Testing the textbook uncertainty estimate for a three-term power-law potential in three dimensions

(a) A particle in three dimensions has H = −∇² + V with V = r/4 − 10/r + 2/r² (ħ²/2m = 1). E₀ is its lowest energy. The kinetic energy here is at least (9/4)/⟨r²⟩. Let C be the minimum over s > 0 of F = 9/(4s²) + V(s). Prove or refute the claim E₀ ≥ C.
(b) As in (a), with V = 9r − 10/r + 2/r².

Bounds, including those on C, are rounded outwards (lower ones down, upper ones up), and energy variances are rounded up. Gaps and percentages come from the rounded numbers as printed.

(a) The ground state has no node, so work among radial states. Here ∇²ψ = ψ″ + 2ψ′/r, with weight r².

Jensen's inequality would settle it if V were convex in r², but r/4 and −10/r are concave in it. Here F = s/4 − 10/s + 17/(4s²), and
  s²(F + 91/16) = s³/4 + 91s²/16 − 10s + 17/4 = (s − 5/6)²(s/4 + 293/48) + 19/1728 ≥ 0
while F(4/5) = 1/5 − 25/2 + 425/64 = −1811/320 < −5.659. So C is at most that, and at least −91/16 > −5.688.

The state ψ = r e^(−ar) has ⟨rⁿ⁺¹⟩/⟨rⁿ⟩ = (n + 5)/(2a), and kinetic energy a²/3. So ⟨H⟩ = a²/3 + 5/(8a) − 5a + 2a²/3, which has a minimum near a = 2.55, and a = 5/2 gives E₀ ≤ 25/12 + 1/4 − 25/2 + 25/6 = −6. That is less than C, so the claim is false.

A valid lower bound. For real W(r), integrating ‖ψ′ + Wψ‖² by parts gives H = A†A + U, with A = d/dr + W and U = V + div W − W², where div W = W′ + 2W/r (it is enough to treat ψ that vanish near r = 0). As A†A ≥ 0, E₀ ≥ inf U, and a number lies under U if the difference can be written with no negative term. With W = b + a/r, U = r/4 − b² + (−2ab + 2b − 10)/r + (−a² + a + 2)/r², and inf U is largest near a = −1.00 and b = 2.54. For W = 51/20 − 1/r,
  div W = 51/(10r) − 1/r² and W² = 2601/400 − 51/(10r) + 1/r²
  U = r/4 − 2601/400 + 1/(5r)
  r(U + 97/16) = r²/4 − 11r/25 + 1/5 = (1/4)(r − 22/25)² + 4/625 ≥ 0
so E₀ ≥ −97/16 > −6.063.

So −6.063 ≤ E₀ ≤ −6.000, a gap of 0.98% of the zero-point energy (6.40). Numerically (uncertified) E₀ ≈ −6.0029. On the same scale the lower bound misses it by 0.94%, and the upper by 0.045%. C ≈ −5.6717 lies above the numerical E₀ by 5.2% of that scale.

(b) Jensen's inequality would settle it if V were convex in r², but 9r and −10/r are concave in it. Here F = 9s − 10/s + 17/(4s²), and
  s²(F − 1/2) = 9s³ − s²/2 − 10s + 17/4 = (s − 5/8)²(9s + 319/32) + (25/32)(s − 27/40)² ≥ 0
while F(2/3) = 6 − 15 + 153/16 = 9/16 < 0.563. So C is at most that, and at least 1/2 = 0.5.

Let E₁ be the next level in this sector. The Kratzer potential V₀ = 2/r² − 20/r has levels eₙ = −100/(n + 2)². Since
  r(V − V₀ − 94/5) = 9r² − 94r/5 + 10 = 9(r − 47/45)² + 41/225 ≥ 0
min–max gives E₁ ≥ −100/9 + 94/5 = 346/45 > 15/2. If E₁ ≥ ρ, then (H − E₀)(H − ρ) ≥ 0, so a state of mean energy η < ρ and variance σ² gives Temple's bounds η − σ²/(ρ − η) ≤ E₀ ≤ η.

For ψ = φ = r e^(−13r/4), (H + 169/16)ψ = (9r + 3/r)φ. Averaging over the normalized φ², ⟨rⁿ⁺¹⟩/⟨rⁿ⟩ = 2(n + 5)/13, so ⟨1/r²⟩ = 169/48, ⟨1/r⟩ = 13/8, ⟨r⟩ = 10/13 and ⟨r²⟩ = 120/169. Then
  (ψ, (H + 169/16)ψ) = ⟨9r + 3/r⟩ = 90/13 + 39/8 = 1227/104
  ‖(H + 169/16)ψ‖² = ⟨81r² + 54 + 9/r²⟩ = 9720/169 + 54 + 507/16 = 387219/2704
so η = −169/16 + 1227/104 = 257/208 and σ² = 387219/2704 − (1227/104)² < 4.01. Thus E₀ ≥ 257/208 − 4.01/(15/2 − 257/208) > 0.595. That exceeds C, so the claim is true here.

So 0.595 ≤ E₀ ≤ 1.236, a gap of 6.3% of the zero-point energy (10.1). Numerically (uncertified) E₀ ≈ 1.0396. On the same scale the lower bound misses it by 4.4%, and the upper by 1.9%. C ≈ 0.5047 lies below the numerical E₀ by 5.3% of that scale.